Heat-bath dynamics of sequences of 4 letters with forbidden neighbours

Each site of an infinite chain holds one of a, b, c, d. There may be no string bb, cc, da or dd. All allowed configurations have equal weight. At rate 1 each site is redrawn given all the others. Bound the generator's gap Δ in equilibrium.

All bounds are rounded outwards (lower ones down, upper ones up). The percentage width comes from the printed bounds, as does the percentage after “at least”, which is rounded down.

Minus the generator is H = Σhᵢ, with projectors hᵢ = 1 − (conditional average over site i). In each context, with a dot for that site, the odds of a:b:c:d are
1:1:1:0 in a·a a·d
1:0:1:1 in a·b b·b
1:1:0:1 in a·c c·c
1:0:1:0 in b·a b·d
1:0:0:1 in b·c c·b
1:1:0:0 in c·a c·d
0:1:1:0 in d·a d·d
Elsewhere its value is forced.
The moves connect all fillings of 2 or more sites, so only constants are invariant.

Path coupling gives Δ ≥ κ if a one-site difference between two copies always heals faster, by κ, than it spreads. The same update rule extends to forbidden configurations, so the copies may pass through those. The difference heals at rate 1, and spreads at the total variation by which it shifts a neighbour's law. When the site beyond is a, b, c, d, that is:
difference | left | right | worst total
a/b | 1/3, 1/3, 1/2, 1/2 | 1/3, 0, 1/3, 1/3 | 5/6
a/c | 1/3, 1/2, 1/3, 1/2 | 1/3, 1/3, 0, 1/3 | 5/6
a/d | 0, 0, 0, 0 | 1/3, 2/3, 2/3, 1/3 | 2/3
b/c | 1/3, 1/3, 1/3, 1 | 1/2, 1/3, 1/3, 1/2 | 3/2
b/d | 1/3, 1/3, 1/2, 1/2 | 1/2, 2/3, 1, 1/2 | 3/2
c/d | 1/3, 1/2, 1/3, 1/2 | 1/2, 1, 2/3, 1/2 | 3/2
So κ = 1 − 3/2 = −1/2, which fails.

H² is H plus anticommutators, and only nearby ones can be negative. They obey {hᵢ,hⱼ} ≥ −c(hᵢ + hⱼ), with c the largest canonical correlation below 1 between the two sites, given the rest. The leading cases, one for each nonzero value:
context | joint weights | c²
a··a | [[1,1,1,0], [1,0,1,0], [1,1,0,0], [0,1,1,0]] | 1/6
a··b | [[1,0,1,1], [1,0,1,1], [1,0,0,1], [0,0,1,0]] | 1/3
b··a | [[1,1,1,0], [0,0,0,0], [1,1,0,0], [0,1,1,0]] | (36x − 1)(4x − 1) = 0, x = 1/4
b··b | [[1,0,1,1], [0,0,0,0], [1,0,0,1], [0,0,1,0]] | 1/2
b··c | [[1,1,0,1], [0,0,0,0], [1,1,0,1], [0,1,0,0]] | 2/9
So c ≤ 0.708: H² ≥ (1 − 2c)H has coefficient −0.416 and fails.

The transfer matrix on a, b, c, d is [[1,1,1,1], [1,0,1,1], [1,1,0,1], [0,1,1,0]]. From (x + 1)²x(x − 3) = 0 its top eigenvalue is 3, with left vector (1, 1, 1, 1) and right (4, 3, 3, 2). So P(aa) = 1/9, P(ab) = 1/12, P(ac) = 1/12, P(ad) = 1/18, P(ba) = 1/9, P(bc) = 1/12, P(bd) = 1/18, P(ca) = 1/9, P(cb) = 1/12, P(cd) = 1/18, P(db) = 1/12, P(dc) = 1/12.

Upper bounds. A test function Σₓe^(ikx)uₓ gives Δ ≤ f/S, its Dirichlet form over its variance, per site. Below, [w] is 1 where the string w occurs and 0 elsewhere. For u = [b] − [d] at k = π, f sums probability × rate × |change|² over one direction of each move that contributes: a(b→a) 1/12 × 1/3 × 1; a(c→b)a 1/27 × 1/3 × 1; a(c→b)d 1/54 × 1/3 × 1; a(d→a) 1/18 × 1/3 × 1; a(d→b)c 1/36 × 1/3 × 4; a(d→c)b 1/36 × 1/3 × 1; b(d→a)b 1/36 × 1/3 × 1; b(d→a)c 1/36 × 1/2 × 1; b(d→c)b 1/36 × 1/3 × 1; c(b→a)a 1/27 × 1/2 × 1; c(b→a)c 1/36 × 1/3 × 1; c(b→a)d 1/54 × 1/2 × 1; c(d→a)b 1/36 × 1/2 × 1; c(d→a)c 1/36 × 1/3 × 1; c(d→b)c 1/36 × 1/3 × 4; d(c→b)a 1/27 × 1/2 × 1; d(c→b)d 1/54 × 1/2 × 1. S is the Fourier sum of the covariances at all distances. The best few distinct bounds from each length of string, with k the best multiple of π/2 or π/3 for each u:
u | mean | covariance at distance 0, 1, … | k | S | f | Δ ≤
[b] | 1/4 | 3/16, −1/16, 1/48 | π | 3/8 | 7/54 | 28/81
[d] | 1/6 | 5/36, −1/36, 1/108 | π | 2/9 | 11/108 | 11/24
[b] − [c] | 0 | 1/2, −1/6, 1/18 | π | 1 | 19/54 | 19/54
[b] − [d] | 1/12 | 59/144, −7/48, 7/144 | π | 61/72 | 29/108 | 58/183
[bc] | 1/12 | 11/144, −1/144, 1/432 | π | 7/72 | 1/12 | 6/7
[db] | 1/12 | 11/144, −1/144, 1/432 | π | 7/72 | 17/216 | 17/21
Optimizing u on 2, 3, 4, 5 sites (8, 24, 72, 216 parameters, 0.2 s) gives Δ ≤ 0.279, 0.2655, 0.2647, 0.26451 at k = π.

Lower bounds. Let εₘ be the least nonzero level of m consecutive terms with the worst fixed boundary. Terms more than 1 apart commute, so their products are ≥ 0, and ‖h‖ ≤ 1. Squaring the block and adding its translates, as Knabe did, then gives Δ ≥ (mεₘ − 1)/(m − 1). Gosset and Mozgunov's weights j(m + 1 − j) on the terms give (35/32)(ε₅ − 1/7) at m = 5. A semidefinite program also finds a γ for which H² − γH splits into positive m-term pieces and positive distant products, so Δ ≥ γ.
m | largest matrix | εₘ ≥ | that boundary | Knabe | Gosset–Mozgunov | unknowns in the program | γ | seconds
2 | 9 | 0.2928 | b…b | none | none | 26 | 0.0148 | 0.08
3 | 27 | 0.2899 | d…b | none | none | 332 | 0.249 | 0.1
4 | 81 | 0.2995 | b…b | 0.066 | 0.118 | 3302 | 0.26352 | 7
5 | 243 | 0.3007 | b…c | 0.125 | 0.172 | – | not run | 0.2

So 0.26352 ≤ Δ ≤ 0.26451, a width of 0.37% of the upper bound. The level ε₅ exceeds Δ by at least 13%.